Moment bounds for a tetrahedron of two-orbital ions with five electrons

The cluster has eight orbitals and five electrons, with model parameters in eV:
- ions A, B, C and D: orbitals a and b at ε = 0, with b raised by 0.5; U = 4, J = 0.8
Each atom has Σ εᵢnᵢ + U Σ nᵢ↑nᵢ↓, plus Kanamori's (U − 5J/2)nᵢnⱼ − 2J Sᵢ·Sⱼ + J(c†ᵢ↑c†ᵢ↓cⱼ↓cⱼ↑ + h.c.) for each pair of its orbitals. The hopping −t Σσ (c†ᵢσ cⱼσ + h.c.) has t = 0.4 for A(a)–B(a), B(a)–C(a), C(a)–D(a), A(a)–D(a), A(a)–C(a) and B(a)–D(a).

E(S) is this finite model's lowest energy with total spin S, measured from 2.1 eV, the rounded minimum without hopping. Do high-degree operators on single atoms or bilinears between atoms give the better lower bound?

Bounds are rounded outwards (lower ones down, upper ones up, after a tiny safety margin that can shift even round values). Gaps and percentages come from the printed numbers.

Writing n(s) for n electrons with spin s, the interacting atoms have these lowest energies at and near their fillings:
- A, B, C and D: 0(0) at 0; 1(1/2) at 0; 2(0) at 3.557; 2(1) at 2.1; 3(1/2) at 8.5

Without hopping, a lowest state has 1(1/2) on A, 1(1/2) on B, 1(1/2) on C and 2(1) on D, at 2.1. With it, numerical eigenvectors give E(1/2) ≤ −0.4540, E(3/2) ≤ −0.3487 and E(5/2) ≤ 0.0001. For certified lower bounds we minimize ⟨H⟩ over symmetric moments that make ⟨X†Y⟩ positive semidefinite for X and Y in one list for the whole cluster, in a state annihilated by Σnᵢ − 5, by the total Sᶻ − S and S⁺, and by operators that lead to an impossible sector. The list always has 1, c, c† and the bilinears within each atom.

One route adds the bilinears between atoms, which gives the D, Q and G conditions. The other makes each interacting atom's density matrix positive, and adds the spin-½ parts of its cubic operators c†cc and quintic ones c†c†ccc, with adjoints, in which just one orbital, a hopping one, appears an odd number of times. For example, with A's orbitals numbered in order, the commutator of c₁↑ with that atom's energy is 4n₁↓c₁↑ + 1.6n₂↑c₁↑ + 2.4n₂↓c₁↑ − 0.8S⁻₂c₁↓ + 0.8c†₁↓c₂↓c₂↑. Spin dressing adds Sᶻc↑ + S⁻c↓, with an ion's spin and another atom's hopping electron.

constraints | moments for each S | seconds | E(1/2) ≥ | E(3/2) ≥ | gap/|E(1/2)|
atomic density matrices | 35, 35 | 0.2 | −1.601 | −1.601 | 253%
those + cubic | 63, 63 | 0.2 | −0.904 | −0.677 | 99%
those + cubic + quintic | 123, 123 | 0.7 | −0.811 | −0.613 | 79%
DQG | 53, 53 | 0.4 | −0.947 | −0.728 | 109%
DQG + atomic density matrices | 58, 58 | 0.4 | −0.868 | −0.633 | 91%
both routes | 138, 138 | 1.1 | −0.666 | −0.558 | 47%
both + spin dressing | 180, 180 | 2.0 | −0.640 | −0.511 | 41%

For the doublet, which hopping takes down to −0.454 eV, DQG leaves 1.4 times the gap that the atomic route does. The trial states put the quartet 105.3 meV above the doublet, but the best bracket on E(3/2) is 162.3 meV wide, so the table doesn't prove that order. These are some uncertified optimal moments for S = 1/2, each rounded on its own, where a hop is Σσ (c†c + h.c.).

mean of | first row | with cubic | DQG | last row | trial state, symmetrized
electrons in A(a) | 1.000 | 0.961 | 0.760 | 0.728 | 0.748
electrons in A(b) | 0.250 | 0.289 | 0.490 | 0.522 | 0.502
spin squared on A | 1.062 | 0.968 | 1.030 | 0.996 | 0.998
hop A(a)–B(a) | 0.667 | 0.586 | 0.521 | 0.629 | 0.571
spin product of A and B | −0.292 | −0.260 | −0.281 | −0.269 | −0.270

Scaling every hopping changes the comparison as follows.

S | factor | E(S) ≤ | with cubic | gap | DQG | gap
1/2 | 0.25 | −0.0303 | −0.0873 | 188% | −0.361 | 1091%
1/2 | 0.5 | −0.1188 | −0.295 | 148% | −0.483 | 307%
1/2 | 2 | −2.2356 | −2.716 | 21% | −2.664 | 19%
1/2 | 4 | −6.6920 | −7.028 | 5.0% | −6.956 | 3.9%
3/2 | 0.25 | −0.0209 | −0.0574 | 175% | −0.340 | 1527%
3/2 | 0.5 | −0.0813 | −0.202 | 148% | −0.411 | 406%
3/2 | 2 | −2.2294 | −2.568 | 15% | −2.363 | 6.0%
3/2 | 4 | −6.6751 | −6.850 | 2.6% | −6.7302 | 0.83%